Temple and Schur bounds for V₅ as a 5-site fragment of the triangular lattice

Sites 1, 2, 5 are V⁴⁺ (s = 1/2); sites 3, 4 are V³⁺ (s = 1). H = Σ J Sᵢ·Sⱼ over 5 bonds (model values, cm⁻¹):
J = 70 on 2–3
J = 60 on 4–5
J = 20 on 1–3, 1–4
J = −10 on 3–4
Bound E(S), the lowest energy of total spin S, and find the ground state's spin.

Bounds are rounded outwards (lower ones down, upper ones up), and the squared elements w and the terms of Schur's sum are rounded up. Errors and differences come from the printed numbers.

With S(…) summing spins, H is H₀ = 70 S₂·S₃ + 60 S₄·S₅ + 20 S₁·S(2,3,4,5) plus V = −20 S₁·S₂ − 20 S₁·S₅ − 10 S₃·S₄. If S(2,3), S(4,5) and S(2,3,4,5) have spins a, b and c, H₀ has Kambe's levels ε = 35 a(a+1) + 30 b(b+1) − 10 c(c+1) + 10 S(S+1) − 186.25. Piece by piece,
  −20 S₁·S₂ ≥ −20×(1/2)×(1/2) = −5
  −20 S₁·S₅ ≥ −20×(1/2)×(1/2) = −5
  −10 S₃·S₄ ≥ −10×1×1 = −10
So V ≥ −5 − 5 − 10 = −20.

By Weyl, a sector's nth level is at least its nth ε − 20; ρ is this bound for n = 2. Its first Kambe state has ⟨H⟩ = η ≥ E, where each bond of V adds J × projection factors × the dot product of the groups it joins. V's squared elements w to other states follow from 6j symbols, and only nonzero ones are listed. Temple gives E ≥ η − Σw/(ρ − η) if η < ρ. The Schur complement gives E ≥ L if L < ρ and Σ w/(ε − 20 − L) ≤ η − L.

S = 1/2, 6 multiplets: (a, b, c) = (1/2, 1/2, 1) at ε = −150, (1/2, 1/2, 0) at −130, (1/2, 3/2, 1) at −60, (3/2, 1/2, 1) at −45, …
  η = −150 − 20×(−1/6)×(−1) − 20×(−1/6)×(−1) − 10×(4/3)×(4/3)×(1/4) = −1450/9, between −161.112 and −161.111, and ρ = −150.
  To (1/2, 3/2, 1) at −60: w = (−3×20 − 8×10)²×1/162 < 121
  To (3/2, 1/2, 1) at −45: w = (−3×20 − 8×10)²×1/162 < 121
  To (3/2, 3/2, 1) at 45: w = 10²×10/81 < 12.35
  Temple: E ≥ −161.112 − 254.35/11.111 ≥ −184.01, worse than Weyl's −170.
  Schur: L = −163.85 works, as 121/83.85 + 121/98.85 + 12.35/188.85 ≤ 1.444 + 1.225 + 0.066 = 2.735 ≤ 2.738.

S = 3/2, 7 multiplets: (a, b, c) = (1/2, 1/2, 1) at ε = −120, (1/2, 3/2, 2) at −70, (3/2, 1/2, 2) at −55, (1/2, 3/2, 1) at −30, …
  η = −120 − 20×(−1/6)×(1/2) − 20×(−1/6)×(1/2) − 10×(4/3)×(4/3)×(1/4) = −1090/9, between −121.1112 and −121.1111, and ρ = −90.
  To (1/2, 3/2, 2) at −70: w = 20²×5/24 < 83.334
  To (3/2, 1/2, 2) at −55: w = 20²×5/24 < 83.334
  To (1/2, 3/2, 1) at −30: w = (−3×20 + 16×10)²×1/648 < 15.433
  To (3/2, 1/2, 1) at −15: w = (−3×20 + 16×10)²×1/648 < 15.433
  To (3/2, 3/2, 1) at 75: w = 10²×10/81 < 12.346
  Temple: E ≥ −121.1112 − 209.88/31.1111 ≥ −127.86.
  Schur: L = −125.55 works, as 83.334/35.55 + 83.334/50.55 + 15.433/75.55 + 15.433/90.55 + 12.346/180.55 ≤ 2.3442 + 1.6486 + 0.2043 + 0.1705 + 0.0684 = 4.436 ≤ 4.4388.

Diagonalization certifies −163.07783 ≤ E(1/2) ≤ −163.07782. Errors from that upper end, relative to η − E ≈ −161.111 + 163.07782 = 1.96682, with Schur and Ritz keeping the lowest Kambe states exactly:
  Weyl: ≥ −170 (352%)
  Temple: ≥ −184.01 (1064%)
  1 state: ≥ −163.85 (39%), ≤ −161.111 (100%)
  2 states: ≥ −163.85 (39%), ≤ −161.111 (100%)
  3 states: ≥ −163.41 (17%), ≤ −162.10 (50%)
  5 states: ≥ −163.07783 (<0.01%), ≤ −163.07780 (<0.01%)
Second-order perturbation theory, −161.111 − 121/90 − 121/105 − 12.35/195 ≈ −163.67, is too low by 30% of η − E.

For other spins Weyl gives E(5/2) ≥ −40 from (1/2, 3/2, 2), E(7/2) ≥ 75 from (3/2, 3/2, 3). So S = 1/2 is lowest, by between −125.55 + 163.07782 = 37.52782 and −121.1111 + 163.07783 = 41.96673 cm⁻¹.